Extinction rate of a population with infection, death by crowding and triplet annihilation

Each site of an infinite chain is empty (0) or holds a particle (1). Strings of adjacent sites change as follows:
1 → 0 at rate 1
10 → 11 and 01 → 11 at rate 0.5 each
111 → 101 at rate 0.5
111 → 000 at rate 2
Bound the gap α above the empty state: the supremum of the rates at which the mean particle number decays exponentially from every finite start.

Bounds are rounded outwards (lower ones down, upper ones up). The percentage width comes from the printed bounds.

Let [w] count the occurrences of a pattern w, with * for any site, and let a prime denote the expected rate of change. Empty sites can be eliminated, as in [10] = [1] − [11]. Then
[1]′ = −[11] − 6.5[111]
[11]′ = [1] − 3[11] + [1*1] − 6[111] − 4[1111]
[1*1]′ = [11] − 2[1*1] − 3[111] + [1**1] − 0.5[1*11] − 0.5[11*1] − 5[1111] − 2[1*111] − 2[111*1]
[111]′ = [11] + [1*1] − 7.5[111] + 0.5[1*11] + 0.5[11*1] − 6[1111] − 4[11111]

Lower bounds. These equations need not close. It is enough to find a combination F, at least a multiple of the particle number, with F′ ≤ −γF in every finite configuration; then α ≥ γ.
- F = [1] has F′ = −[11] − 6.5[111]. On the configurations 1, 11, 101, 111, 1001, 1011, 1101, 1111, −F′/F is 0, 0.50, 0, 2.83, 0, 0.33, 0.33, 4.00. In general −F′ = [11] + 6.5[111] ≥ 0, which does not show decay.
- F = 50[1] − 19[11] = 31[1] + 19[01] has F′ = −19[1] + 7[11] − 19[1*1] − 211[111] + 76[1111]. On the configurations 1, 11, 101, 111, 1001, 1011, 1101, 1111, −F′/F is 0.38, 0.38, 0.57, 2.44, 0.38, 0.53, 0.53, 3.07. In general −F′ − 0.38F = 0.22[11] + 19[101] + 154[111] + 76[0111] ≥ 0, so α ≥ 0.38.
- F = 100[1] − 47[11] − 25[1*1] + 8[111] = 36[1] + 39[01] + 25[001] + 17[011] has F′ = −47[1] + 24[11] + 11[1*1] − 353[111] − 25[1**1] + 16.5[1*11] + 16.5[11*1] + 265[1111] + 50[1*111] + 50[111*1] − 32[11111]. On the configurations 1, 11, 101, 111, 1001, 1011, 1101, 1111, −F′/F is 0.47, 0.46, 0.47, 2.30, 0.60, 0.50, 0.50, 2.34. In general −F′ − 0.45F = 0.575[1] + 1.675[101] + 7.225[111] + 1.425[0010] + 249.5[0111] + 25[1001] + 7.075[1011] + 50[00111] + 8.5[01101] + 68[01111] + 41.5[11100] ≥ 0, so α ≥ 0.45.

Upper bounds. Ending the process once its particles span more than 3 sites only speeds the decay. The shapes 1, 11, 101, 111 then have the generator G = [[−2,1,0,0], [2,−3,0,1], [2,0,−4,1], [0,2,1.5,−6.5]]. The vector f = (27, 32, 22, 17) has −Gf = (22, 25, 17, 13.5) ≤ 0.815f, so α ≤ 0.815. Widths 2, 4, 6, 9, 12 with f optimized give 1.00, 0.720, 0.6808, 0.67318, 0.672613 (the last in 5 s).

An F with F′ ≥ −γF likewise gives α ≤ γ. Linear programs over the patterns up to each length, verified in integers, give:
length | α ≥ | α ≤ | seconds
1 | none | 7.50 | 0.2
2 | 0.381 | 1.82 | 0.2
3 | 0.465 | 1.42 | 0.2
4 | 0.648 | 0.837 | 0.3
5 | 0.6685 | 0.723 | 0.4
6 | 0.67181 | 0.692 | 0.7
8 | 0.672530 | 0.6754 | 14

So 0.672530 ≤ α ≤ 0.672613, a width of 0.012% of the upper bound. Of the lengths tried, 2 is the first to prove exponential extinction.